Sharing the kinetic energy among the terms of the potential ln r + √r

In the continuum in three dimensions, H = −∇² + V(r) (ħ = 1, mass ½), with V(r) = ln r + √r. Bound the lowest level E for ℓ = 0, ℓ = 2 and ℓ = 4 by splitting H into two one-term problems. Errors, in brackets, are relative to the kinetic energy.

Bounds are rounded outwards (lower ones down, upper ones up), and the scaled levels ε are rounded down. Errors come from the printed numbers.

Give each term a share x of T = −∇². The lowest level of a sum is at least the sum of the lowest levels, which by scaling are [ε − ½ ln(1/x)] for ln r and x^(1/5) ε for √r. Each ε is the level for coefficients of unit size. It depends on λ, where the centrifugal term is (λ² − ¼)/r². Validated node counts bound ε from below. The best shares make ⟨T⟩ equal in the pieces' own ground states. Next, λ²/r² can have its own shares y, so that a piece's kinetic part is proportional to x(−d²/dr² − 1/(4r²)) + yλ²/r², and its own λ is λ√(y/x). The best y make the pieces agree on ⟨1/r²⟩ too. Moments are uncertified, as is a piece's slack, which is its energy in the true state minus its lowest level. Errors are measured from the middle of the true level's interval.

For ℓ = 0, λ = 0.5, and the true level has 2.317260 < E < 2.317261, ⟨T⟩ ≈ 0.802 and ⟨1/r²⟩ ≈ 1.27. With ε = 1.04433 and 1.83339, equal shares give 0.6978 + 1.5961, or E ≥ 2.293 (3.0%), and ⟨T⟩ ≈ 1.00 and 0.638. Shares 0.624 and 0.376 give 0.80853 + 1.50762, or E ≥ 2.3161 (0.14%), with ⟨T⟩ ≈ 0.801 and 0.802, and ⟨1/r²⟩ ≈ 1.30 and 1.22. With both kinds of share:
term | x | y | own λ | ε | level | ⟨1/r²⟩ | share of slack
ln r | 0.6 | 0.656 | 0.52281 | 1.06271 | 0.807297 | 1.27 | 40%
√r | 0.4 | 0.344 | 0.46368 | 1.81296 | 1.509386 | 1.27 | 60%
This sums to E ≥ 2.31668 (0.072%), so y removes 50% of the error. The radial function exp(−½(r/b)²) has ⟨H⟩ ≈ 1.5/b² + 0.018245 + ln b + 1.03705√b. At b = 1.37 that is 0.7992 + 0.3331 + 1.2138, so E ≤ 2.347 (3.7%). The radial function exp(−½(r/b)^1.5) has ⟨H⟩ ≈ 0.8463237/b² + 0.281856 + ln b + 1.190639√b. At b = 1.03 that is 0.797741 + 0.311415 + 1.208367, so E ≤ 2.31753 (0.034%).

For ℓ = 2, λ = 2.5, and the true level has 3.9817056 < E < 3.9817057, ⟨T⟩ ≈ 0.959 and ⟨1/r²⟩ ≈ 0.118. With ε = 2.0133 and 2.65756, equal shares give 1.66673 + 2.31354, or E ≥ 3.9802 (0.16%), and ⟨T⟩ ≈ 1.00 and 0.925. Shares 0.522 and 0.478 give 1.688256 + 2.292813, or E ≥ 3.98106 (0.067%), with ⟨T⟩ ≈ 0.958 and 0.959, and ⟨1/r²⟩ ≈ 0.119 and 0.116. With both kinds of share:
term | x | y | own λ | ε | level | ⟨1/r²⟩
ln r | 0.48 | 0.534 | 2.6369 | 2.05499 | 1.6880054 | 0.118
√r | 0.52 | 0.466 | 2.3666 | 2.61407 | 2.2936011 | 0.118
This sums to E ≥ 3.981606 (0.010%), so y removes 85% of the error. The radial function r² exp(−½(r/b)^1.5) has ⟨H⟩ ≈ 1.5343564/b² + 0.9529952 + ln b + 1.6313874√b. At b = 1.27 that is 0.9513029 + 1.1920121 + 1.8384802, so E ≤ 3.981796 (0.0094%).

For ℓ = 4, λ = 4.5, and the true level has 4.9493276 < E < 4.9493277, ⟨T⟩ ≈ 1.07 and ⟨1/r²⟩ ≈ 0.0451. With ε = 2.49711 and 3.21233, equal shares give 2.15054 + 2.79650, or E ≥ 4.9470 (0.22%), and ⟨T⟩ ≈ 1.00 and 1.12. Shares 0.469 and 0.531 give 2.118534 + 2.830343, or E ≥ 4.94887 (0.043%), with ⟨T⟩ ≈ 1.07 and 1.07, and ⟨1/r²⟩ ≈ 0.0455 and 0.0447. With both kinds of share:
term | x | y | own λ | ε | level | ⟨1/r²⟩
ln r | 0.42 | 0.477 | 4.7956 | 2.55228 | 2.1185297 | 0.0451
√r | 0.58 | 0.523 | 4.2732 | 3.15658 | 2.8307558 | 0.0451
This sums to E ≥ 4.949285 (0.0040%), so y removes 91% of the error. The radial function r⁴ exp(−½(r/b)^1.5) has ⟨H⟩ ≈ 2.0915302/b² + 1.2818011 + ln b + 1.9134116√b. At b = 1.4 that is 1.0671072 + 1.6182733 + 2.2639791, so E ≤ 4.949360 (0.0030%).